Ising model on the A15 lattice, with J₁, J₂, J₃, J₇ and h

The infinite A15 lattice has sites (0,0,0), (2,2,2) of type A and (0,2,−1), (2,−1,0), (2,1,0), (0,2,1), (−1,0,2), (1,0,2) of type B, repeated with periods (4,0,0), (0,4,0) and (0,0,4), with metric R² = x² + y² + z². Each site has a spin σ = ±1, and H = Σ J σᵢσⱼ − Σ h σᵢ, counting each pair once, with couplings labelled by symmetry class.

class | R² | example | pairs per site
1 | 4 | (2,−1,0) to (2,1,0), B–B | 3/4
2 | 5 | (0,0,0) to (2,1,0), A–B | 3
3 | 6 | (2,1,0) to (0,2,1), B–B | 3
7 | 16 | (−2,1,0) to (2,1,0), B–B, no site at its midpoint | 3/2

Bound the ground-state energy per site, E₀, for (J₁, J₂, J₃, J₇, h) = (4, −2, 1, 1, 11), (12, 12, 6, 3, 22), (−4, −1, 1, 2, 4) and (−3, 1, 1, 1, 14).

With spatial averages M = ⟨σ⟩ and C = ⟨σᵢσⱼ⟩, the energy per site is E = (3/4)J₁C₁ + 3J₂C₂ + 3J₃C₃ + (3/2)J₇C₇ − (1/4)hM_A − (3/4)hM_B. An inequality that holds in every state of a small cluster can be averaged over all the cluster's symmetry images. That makes it a linear constraint on these moments in any configuration, periodic or not. Below, a, b, c, … are the values on a cluster's sites, in order, and brackets give the classes of their pairs. Each step adds a constraint that the last optimum violates, and minimizes E again. The steps were picked from a wider search, with the final certificate known.

For (4, −2, 1, 1, 11), E = −(11/4)M_A − (33/4)M_B + 3C₁ − 6C₂ + 3C₃ + (3/2)C₇. Term by term, E ≥ −49/2 at the moments (M_A, M_B, C₁, C₂, C₃, C₇) = (1, 1, −1, 1, −1, −1).
On the pair a (2,−1,0), b (2,1,0) [types BB; in class 1], L₁ = ⟨(1−a)(1−b)⟩ = 1 − 2M_B + C₁ ≥ 0. It was −2 at the last optimum; now linear programming gives E ≥ −37/2 at (1, 1, 1, 1, −1, −1).
On (−2,1,0), (2,1,0) [types BB; in class 7], L₂ = ⟨(1−a)(1−b)⟩ = 1 − 2M_B + C₇ ≥ 0. It was −2; now E ≥ −65/4 at (1, 0, −1, 1, −1, −1).
On (0,0,0), (2,1,0) [types AB; in class 2], L₃ = ⟨(1−a)(1+b)⟩ = 1 − M_A + M_B − C₂ ≥ 0. It was −1; now E ≥ −31/2 at (1, 1, 1, 1, −1, 1).
On (2,1,0), (0,2,1) [types BB; in class 3], L₄ = ⟨(1−a)(1−b)⟩ = 1 − 2M_B + C₃ ≥ 0. It was −2; now E ≥ −27/2 at (0, 0, −1, 1, −1, −1).
On the triangle a (0,0,0), b (2,1,0), c (0,2,1) [types ABB; ab, ac in class 2; bc in 3], ⟨(b+c−a)²⟩ = 3 − 4C₂ + 2C₃ ≥ 1, as the sum is odd, so L₅ = 1 − 2C₂ + C₃ ≥ 0. It was −2; now E ≥ −41/4 at (1, 0, −1, 0, −1, −1).
On (2,−1,0), (2,1,0), (1,0,2) [types BBB; ab in 1; ac, bc in 3], (a+b+c)² ≥ 1 gives L₆ = 1 + C₁ + 2C₃ ≥ 0. It was −2; now E ≥ −10 at (1, 1/3, −1/3, 1/3, −1/3, −1/3).
On the tetrahedron a (2,−1,0), b (2,1,0), c (1,0,2), d (3,0,2) [types BBBB; ab, cd in 1; ac, ad, bc, bd in 3], ⟨(a+b+c+d−1)²⟩ = 5 − 8M_B + 4C₁ + 8C₃ ≥ 1, so L₇ = 1 − 2M_B + C₁ + 2C₃ ≥ 0. It was −2/3; now E ≥ −79/8 at (1, 1/2, 0, 1/2, 0, 0).
The certificate is E + 79/8 = (45/16)L₁ + (3/2)L₂ + (11/4)L₃ + L₄ + (13/8)L₅ + (3/16)L₇, in which no term is negative. From above, a search of periodic cells suggests σ = −1 only at (−1,0,−2), (2,−1,0), (0,2,1), (5,0,2), (0,−2,3), (2,1,4), with periods (4,4,4), (4,−4,4), (−4,4,4) (32-site cell). Per cell 12 of 24, 24 of 96, 48 of 96 and 24 of 48 pairs are antiparallel, which matches the optimum, so E₀ = −79/8.
Relative to the ordering energy (a uniformly random configuration’s energy minus this one’s), 79/8, the gap went 148%, 87%, 65%, 57%, 37%, 3.8%, 1.3%, 0, and dropping one constraint reopens it to 57% (L₁), 27% (L₂), 3.8% (L₃), 16% (L₅) or 1.3% (L₇). Dropping just L₄ costs nothing. The simpler choice of σ = +1 everywhere has moments (1, 1, 1, 1, 1, 1), so the certificate's nonzero term is L₇ = 2, and it lies (3/16)·2 = 3/8 above the lower bound.

For (12, 12, 6, 3, 22), E = −(11/2)M_A − (33/2)M_B + 9C₁ + 36C₂ + 18C₃ + (9/2)C₇. With L₁ to L₇, E ≥ −55 at (1, 0, −1, −1, 0, −1).
On the sites of L₃, L₈ = ⟨(1−a)(1−b)⟩ = 1 − M_A − M_B + C₂ ≥ 0. It was −1; now E ≥ −99/2 at (0, 0, −1, −1, 0, −1).
On the sites of L₅, (a+b+c)² ≥ 1 gives L₉ = 1 + 2C₂ + C₃ ≥ 0. It was −1; now E ≥ −137/4 at (1/2, 0, −1, −1/2, 0, −1).
On the tetrahedron a (2,−1,0), b (0,0,0), c (2,1,0), d (1,0,2) [types BABB; ac in 1; ab, bc, bd in 2; ad, cd in 3], ⟨(a+b+c+d−1)²⟩ = 5 − 2M_A − 6M_B + 2C₁ + 6C₂ + 4C₃ ≥ 1, so L₁₀ = 2 − M_A − 3M_B + C₁ + 3C₂ + 2C₃ ≥ 0. It was −1; now E ≥ −63/2 at (0, 0, −1, −1, 1, −1).
On (0,0,0), (−2,1,0), (2,1,0) [types ABB; ab, ac in 2; bc in 7], (a+b+c)² ≥ 1 gives L₁₁ = 1 + 2C₂ + C₇ ≥ 0. It was −2; now E ≥ −97/4 at (1, −1/2, −1, −1/2, 0, 0).
On a (0,2,−1), b (0,0,0), c (−2,1,0), d (2,1,0), e (0,2,1) [types BABBB; ae in 1; ab, bc, bd, be in 2; ac, ad, ce, de in 3; cd in 7], ⟨(a+b+c+d+e)²⟩ = 5 + 2C₁ + 8C₂ + 8C₃ + 2C₇ ≥ 1, so L₁₂ = 2 + C₁ + 4C₂ + 4C₃ + C₇ ≥ 0. It was −1; now E ≥ −71/3 at (2/3, −1/3, −1, −2/3, 1/3, 1/3).
On (2,−1,0), (0,0,0), (2,1,0) [types BAB; ac in 1; ab, bc in 2], (a+b+c)² ≥ 1 gives L₁₃ = 1 + C₁ + 2C₂ ≥ 0. It was −4/3; now E ≥ −83/4 at (1/2, 0, 0, −1/2, 0, 0).
The certificate is E + 83/4 = (7/4)L₉ + (11/2)L₁₀ + (51/16)L₁₁ + (21/16)L₁₂ + (35/16)L₁₃. Take σ = −1 only at (−1,0,−2), (2,2,−2), (2,−1,0), (0,0,0), (4,0,0), (0,4,0), (0,2,1), (2,−2,2), (5,0,2), (−2,2,2), (2,2,2), (0,−2,3), (0,0,4), (2,1,4), with periods (4,4,4), (4,−4,4), (−4,4,4) (32-site cell). Per cell 12 of 24, 72 of 96, 48 of 96 and 24 of 48 pairs are antiparallel, and the moments are (−1, 1/2, 0, −1/2, 0, 0), so E₀ = −83/4.
Relative to the ordering energy, 83/4, the gap went 165%, 139%, 65%, 52%, 17%, 14%, 0, and dropping one constraint reopens it to 8.4% (L₉), 27% (L₁₀), 12% (L₁₁), 8.4% (L₁₂) or 14% (L₁₃). The simpler choice of σ = −1 only where 3x − 3y + 4z ≡ 0, 1, 4, 8, 10 mod 12 (24-site cell) has moments (−1, 5/9, 1/9, −5/9, 1/9, 7/9), so the certificate's nonzero terms are L₁₁ = 2/3 and L₁₂ = 10/9, and it lies (51/16)·(2/3) + (21/16)·(10/9) = 43/12 above the lower bound.

For (−4, −1, 1, 2, 4), E = −M_A − 3M_B − 3C₁ − 3C₂ + 3C₃ + 3C₇. With L₁ to L₁₃, E ≥ −28/3 at (5/6, 0, 1, 1/6, −2/3, −1).
On the sites of L₁₁, (b+c−a)² ≥ 1 gives L₁₄ = 1 − 2C₂ + C₇ ≥ 0. It was −1/3; now E ≥ −64/7 at (1, 1/7, 1, 1/7, −5/7, −5/7).
On (2,1,0), (0,2,1), (1,0,2) [types BBB; all pairs in class 3], (a+b+c)² ≥ 1 gives L₁₅ = 1 + 3C₃ ≥ 0. It was −8/7; now E ≥ −8 at (1, 1/3, 1, 1/3, −1/3, −1/3).
On a (0,2,−1), b (−2,1,0), c (2,1,0), d (0,2,1), e (1,0,2) [types BBBBB; ad in 1; ab, ac, bd, cd, ce, de in 3; ae, be in a further class 6, with R² = 14; bc in 7], ⟨(b+c+2d+e−a−1)²⟩ = 9 − 8M_B − 4C₁ + 10C₃ + 2C₇ ≥ 1, so L₁₆ = 4 − 4M_B − 2C₁ + 5C₃ + C₇ ≥ 0. It was −4/3; now E ≥ −38/5 at (1, 0, 1, 0, −1/5, −1).
On (−2,1,0), (2,1,0), (0,2,1) [types BBB; ac, bc in 3; ab in 7], (a+b+c)² ≥ 1 gives L₁₇ = 1 + 2C₃ + C₇ ≥ 0. It was −2/5; now E ≥ −52/7 at (1, 1/7, 1, 1/7, −1/7, −5/7).
On a (0,0,0), b (−2,1,0), c (2,1,0), d (0,−2,1), e (0,2,1), f (−1,0,2), g (1,0,2) [types ABBBBBB], add these lines, whose means follow the arrows:
  −2fg → −2C₁
  −(ab + ac + ad + ae) → −4C₂
  be + bf + ce + cg → 4C₃
  bc + de → 2C₇
  bd + cd − (bg + cf) → 0, in class 6
Over 2⁷ states the least sum is −4, so L₁₈ = 2 − C₁ − 2C₂ + 2C₃ + C₇ ≥ 0. It was −2/7; now E ≥ −7 at (1, 1/2, 1, 1/2, 0, 0).
The certificate is E + 7 = (3/2)L₂ + (3/2)L₁₈ + (1 − M_A) + (3/2)(1 − C₁). Take σ = −1 only at (0,2,−1), (−2,−1,0), (−2,1,0), (−2,3,0), (0,2,1), (−1,0,2), (1,0,2), (3,0,2), (5,0,2), (0,2,3), (2,1,4), (0,2,5), with periods (4,4,4), (4,−4,4), (−4,4,4) (32-site cell). Per cell 0 of 24, 48 of 96, 48 of 96 and 48 of 48 pairs are antiparallel, and the moments are (1, 0, 1, 0, 0, −1), so E₀ = −7.
Relative to the ordering energy, 7, the gap went 33%, 31%, 14%, 8.6%, 6.1%, 0, and dropping one constraint reopens it to 7.1% (L₂) or 6.1% (L₁₈). The simpler choice of σ = −1 only where y + z ≡ 2 mod 8 (16-site cell) has moments (1, 2/3, 1, 2/3, 1/3, 1/3), so the certificate's nonzero term is L₁₈ = 2/3, and it lies (3/2)·(2/3) = 1 above the lower bound.

For (−3, 1, 1, 1, 14), E = −(7/2)M_A − (21/2)M_B − (9/4)C₁ + 3C₂ + 3C₃ + (3/2)C₇. With L₁ to L₁₈, E ≥ −19/2 at (1, 1/2, 1, 1/2, 0, 0).
On a (1,0,−2), b (0,2,−1), c (−2,−1,0), d (2,−1,0), e (−2,1,0), f (2,1,0), g (0,−2,1), k (0,2,1), l (−1,0,2), m (1,0,2) [types BBBBBBBBBB], add:
  −3(a + e + f + g + k + m) → −18M_B
  −(bk + ce + lm) − 3df → −6C₁
  3fk + ab + af + cg + dg + ek + el + fm + gm + km → 12C₃
  am + ef + gk → 3C₇
  ae + ag − 2dk → 0, in class 6
Over 2¹⁰ states the least sum is −13, so L₁₉ = 13 − 18M_B − 6C₁ + 12C₃ + 3C₇ ≥ 0. It was −2; now E ≥ −37/4 at (1, 2/3, 1, 2/3, 1/3, 1/3).
The certificate is E + 37/4 = (9/8)L₂ + (3/2)L₄ + 3L₈ + (1/8)L₁₉ + (1/2)(1 − M_A) + (3/2)(1 − C₁). Take σ = −1 only where y + z ≡ 2 mod 8 (16-site cell). Per cell 0 of 12, 8 of 48, 16 of 48 and 8 of 24 pairs are antiparallel, which matches the optimum, so E₀ = −37/4.
Relative to the ordering energy, 37/4, the gap went 2.7%, 0, and dropping one constraint reopens it to 13% (L₂), 4.5% (L₄), 38% (L₈) or 2.7% (L₁₉). For general couplings the multipliers are (12J₇ + 3h − 12J₂ − 24J₃)/16 on L₂, (3h − 12J₂ − 12J₃ − 12J₇)/4 on L₄, 3J₂ on L₈, (4J₂ + 8J₃ + 4J₇ − h)/16 on L₁₉, (h − 12J₂)/4 on (1 − M_A) and (3h − 6J₁ − 12J₂ − 24J₃ − 12J₇)/8 on (1 − C₁). Varying h alone, the proof holds for 12 ≤ h ≤ 16. Above 16 the structure is beaten by σ = +1 everywhere, with moments (1, 1, 1, 1, 1, 1).

The searches whose results were kept took 1 s.